Weighted clusters for a compass-type model on a bond-depleted checkerboard lattice, K = (1, 1)

Spins 1/2 with Pauli matrices σ = (X, Y, Z) sit on an infinite checkerboard lattice with 1/3 of its bonds removed. Its 2D cell has four sites (A1 to A4), and A3(−1,0) is A3 shifted by (−1,0) cells. Each cell's eight bonds form two symmetry classes:
class 1, K₁ = 1: x-bonds A1–A2, A1–A4, A2–A3, A3–A4 (making squares)
class 2, K₂ = 1: y-bonds A1–A3(−1,0), A1–A3(0,1); z-bonds A2–A4(−1,0), A2–A4(0,−1) (making chains)
H = Σ K σᵞᵢσᵞⱼ counts each bond once. Here γ is the bond's own axis. Bound the ground-state energy per site, e.

Bounds are rounded outwards (lower ones down, upper ones up). Gaps and percentages come from the printed numbers.

Let k₁, k₂ be the means of ⟨σᵞσᵞ⟩ over each class. Then e = k₁ + k₂. A symmetry that permutes the bonds' axes permutes X, Y and Z with them, by a rotation that includes time reversal if the permutation is odd. A site's half of its bonds splits by axis into anticommuting sums, with norms (1, 1) at A1. Their squares add, so e ≥ −√(1² + 1²) ≥ −1.4143.

Any state bounds e from above. These repeat a unit along the given cell vectors, perhaps with commuting or disjoint gates on top, so that interval arithmetic can evaluate them on the infinite lattice.
optimized unit | repeated by | e ≤
four unentangled spins | (1,0) (0,1) | −1 + 10⁻⁶
four spins with 8 commuting gates exp(−iθSᶻSᶻ), one a bond, in local axes | (1,0) (0,1) | −1.1211
one 16-site cluster | (2,0) (0,2) | −1.1459
one 16-site cluster joined by four 4-site gates | (2,0) (0,2) | −1.1462

For Anderson's cluster bound, spread one cell's total couplings, 4 for k₁ and 4 for k₂, over the matching terms in a cluster, to make an operator W. Averaged over its symmetry copies, ⟨W⟩ = 4e in the ground state, so e ≥ λ/4 for its lowest eigenvalue λ. The weights can be tuned, and other terms added with weights that cancel over equivalent places, since neither changes that average. These are five of 37 clusters tried with tuned weights, each the best trade-off of bound and simplicity in its size range, except III, picked as a weaker contrast:
I, a class-1 bond with four of its six neighbours: A1, A2, A3, A4, A3(0,1), A4(0,−1)
II, A1 with its four neighbours and three further sites: A1, A2, A4, A3, A3(−1,0), A3(0,1), A2(0,1), A4(−1,0)
III, a square with four of its eight neighbours: A1, A2, A4(−1,0), A3(−1,0), A3(0,1), A4(0,−1), A1(−1,−1), A2(−1,1)
IV, a class-1 bond with its six neighbours and two further sites: A1, A2, A3(−1,0), A4(−1,0), A3, A4, A3(0,1), A4(0,−1), A1(0,−1), A2(0,1)
V, an octagon with six of its 14 neighbours: A1, A2, A3, A1(1,0), A3(1,1), A4(1,1), A1(1,1), A3(0,1), A4, A2(1,1), A2(1,0), A2(0,1), A4(1,0), A4(0,1)

The table has certified lower bounds on e, with the number of free weights in brackets. The gap is from a row's best bound to the best trial state's energy, relative to that energy's magnitude, 1.1462.
cluster | sites | bonds by class | equal weights | tuned weights | added pair terms | added four-site terms | gap | seconds
I | 6 | 4+2 | −1.4517 | −1.3066 (2) | −1.3066 (6) | −1.3066 (11) | 14% | 0.2
II | 8 | 6+4 | −1.2869 | −1.2473 (3) | −1.2392 (23) | not run | 8.1% | 0.5
III | 8 | 2+6 | −1.3582 | −1.3334 (1) | −1.3334 (3) | none free | 16% | 0.3
IV | 10 | 7+6 | −1.2526 | −1.2290 (6) | −1.2290 (40) | not run | 7.2% | 0.8
V | 14 | 12+8 | −1.2557 | −1.2052 (3) | −1.2048 (45) | not run | 5.1% | 22
On V, tuned weights close 46% of the gap from −1.2557 and added pair terms 0.37%. The 6 sites of I beat the 8 of III by 0.0268.

Number the sites of V from 1 to 14. Each row's terms share its weight evenly.
for | terms | equal weight | mean in a ground state of that W | tuned weight
k₁ | 1–2, 2–3, 5–6, 6–7 | 4/3 | −0.828 | 0
k₁ | 1–9, 3–9, 5–10, 7–10 | 4/3 | −0.577 | 2
k₁ | 4–11, 4–13, 8–12, 8–14 | 4/3 | −0.581 | 2
k₂ | 1–8, 3–4, 4–5, 7–8 | 2 | −0.521 | 2
k₂ | 9–11, 9–12, 10–13, 10–14 | 2 | −0.666 | 2
Equal weights let k₁ be −0.828 on 1–2 but −0.577 on the equivalent 1–9. Tuning gives these two terms the weights 0 and 0.50, and both means become −0.619 in a mixture of the tuned W's lowest states. With these rounded weights, interval Cholesky factorization proves W ≥ −4.8214, so e ≥ −1.2054. The table's −1.2052 comes from a separate certificate, with the weights tuned to seven decimals.

The best lower bound is the table's entry for V with added pair terms, whose certificate isn't printed. So −1.2048 ≤ e ≤ −1.1462, which is 0.1462 to 0.2048 below the unentangled state's −1. Diagonalizing 16 sites with periods (2,0) (0,2) gives an uncertified −1.1883.
uncertified mean | optimum of cluster V | best trial state | difference × coefficient in e
k₁ | −0.6133 | −0.3499 | 0.2634
k₂ | −0.5914 | −0.7964 | −0.2050
The last column adds up to 0.0584, which differs from cluster V's gap of 0.0586 owing to rounding.

Retuning cluster IV, without added terms, at other values of K₂ gives these bounds, beside its uncertified means:
K₂ | e ≥ | k₁ | k₂
0.25 | −1.0085 | −0.99 | −0.07
0.5 | −1.0385 | −0.95 | −0.18
0.75 | −1.1043 | −0.83 | −0.37
1.25 | −1.4118 | −0.40 | −0.81
1.5 | −1.6258 | −0.29 | −0.89
2 | −2.0887 | −0.19 | −0.95
Used as a trial state at another K₂, the original ground state has energy e + (k₂)(K₂ − 1), which can't be below that row's bound. Since e ≤ −1.1462, K₂ = 2 gives k₂ ≥ (−2.0887 + 1.1462)/1 ≥ −0.943 and K₂ = 0.5 gives k₂ ≤ (−1.0385 + 1.1462)/(−0.5) ≤ −0.215.